A Delsarte–Yudin test of the 2-element subsets of 23 objects with all antipodes as a ground state of −r on S²¹

N = 506 classical particles lie on the unit sphere in ℝ²², and r is the chord between two. The energy E sums −r over all 127765 pairs, and E₀ is its minimum. The candidate is the vectors in ℝ²³ with 2 entries 21 and 21 entries −2, normalized, in the hyperplane of zero sum, together with their negatives.

Bounds are rounded outwards (lower ones down, upper ones up). Unlike other decimals, differences from a bound (also as percentages) use its printed value, and shares of the slack are rounded so that they add up.

Each has squared length 966. Moving j of the positive entries, in C(2, j) C(21, j) ways, lowers the dot product by 529j, so the inner product of the unit vectors is 1 − (23/42)j. The negatives repeat each count with the opposite sign.

With t = x·y = 1 − r²/2, a pair has f(t) = −(2 − 2t)^(1/2). The zonal polynomials of S²¹ are P₁ = t, P₂ = (22t² − 1)/21, P₃ = (8t³ − t)/7, P₄ = (208t⁴ − 48t² + 1)/161, P₅ = (728t⁵ − 260t³ + 15t)/483, … Decimals are calculated from unrounded values, and then rounded.
t | partners n | f | P₂ | P₃ | P₄ | P₅
−1 | 1 | −2 | 1 | −1 | 1 | −1
−19/42 | 42 | −1.7043362 | 3089/18522 | −5339/129654 | −946/1361367 | 0.0072299
−2/21 | 210 | −1.4800257 | −353/9261 | 818/64827 | 4919/1361367 | −0.0025045
2/21 | 210 | −1.3451854 | −353/9261 | −818/64827 | 4919/1361367 | 0.0025045
19/42 | 42 | −1.0465362 | 3089/18522 | 5339/129654 | −946/1361367 | −0.0072299
So E/N = ½ Σ n f = −355.41549. The candidate's structure factors S_k = 1 + Σ n P_k are S₁ = 0, S₂ = 0, S₃ = 0, S₄ = 74750/21609, S₅ = 0, so it's a 3-design. Any configuration's S_k are sums of squares, and for h = Σ c_k P_k,
2E/N = 506c₀ − h(1) + Σ n (f − h) + Σ_(k≥1) c_k S_k.
A bound needs h ≤ f and c₁, c₂, … ≥ 0.

In an ideal 4-design, the 505 partners would have Σt = −1, Σt² = 22, Σt³ = −1, Σt⁴ = 15/8. Radau quadrature puts them at −1 and the roots of 24t² − 1, that is at −1, −0.2041, 0.2041, with weights 1, 252, 252. Let h touch f nearby. The divided differences of f at −1, −1/5, −1/5, 1/5, 1/5 are
order 0: −2, −1.5491933, −1.5491933, −1.2649111, −1.2649111
order 1: 0.56350833, 0.64549722, 0.71070569, 0.79056942
order 2: 0.10248612, 0.16302115, 0.19965932
order 3: 0.05044586, 0.091595421
order 4: 0.0342913
Newton's products expand as
t + 1 = 1 + P₁
(t + 1)(t + 1/5) = 27/110 + (6/5) P₁ + (21/22) P₂
(t + 1)(t + 1/5)² = 57/550 + (113/200) P₁ + (147/110) P₂ + (7/8) P₃
(t + 1)(t + 1/5)²(t − 1/5) = 109/22000 + (51/500) P₁ + (2667/7150) P₂ + (21/20) P₃ + (161/208) P₄
So h = −1.4059381 + 0.7184913 P₁ + 0.17803257 P₂ + 0.080145993 P₃ + 0.026542785 P₄. The slack f − h = (t + 1)(t + 1/5)²(t − 1/5)² f⁽⁵⁾(ξ)/120 is nonnegative, like every derivative of f. Hence E₀/N ≥ (506c₀ − h(1))/2 ≈ (506 × (−1.4059381) − (−0.402725))/2, and
−355.5010 ≤ E₀/N ≤ −355.4154.

These bounds differ by 0.0856, which is 19% of the 0.444 saved over random positions. Of the slack, 6.4% comes from t = −19/42, 2.3% from t = −2/21, 3.3% from t = 2/21, 34.3% from t = 19/42 and 53.7% from S₄.

Lower degrees give −357.5 (degree 1, contacts at −0.002), −356.09 (degree 2, contacts at −1, 0.042) and −355.52 (degree 3, contacts at −0.231, 0.188).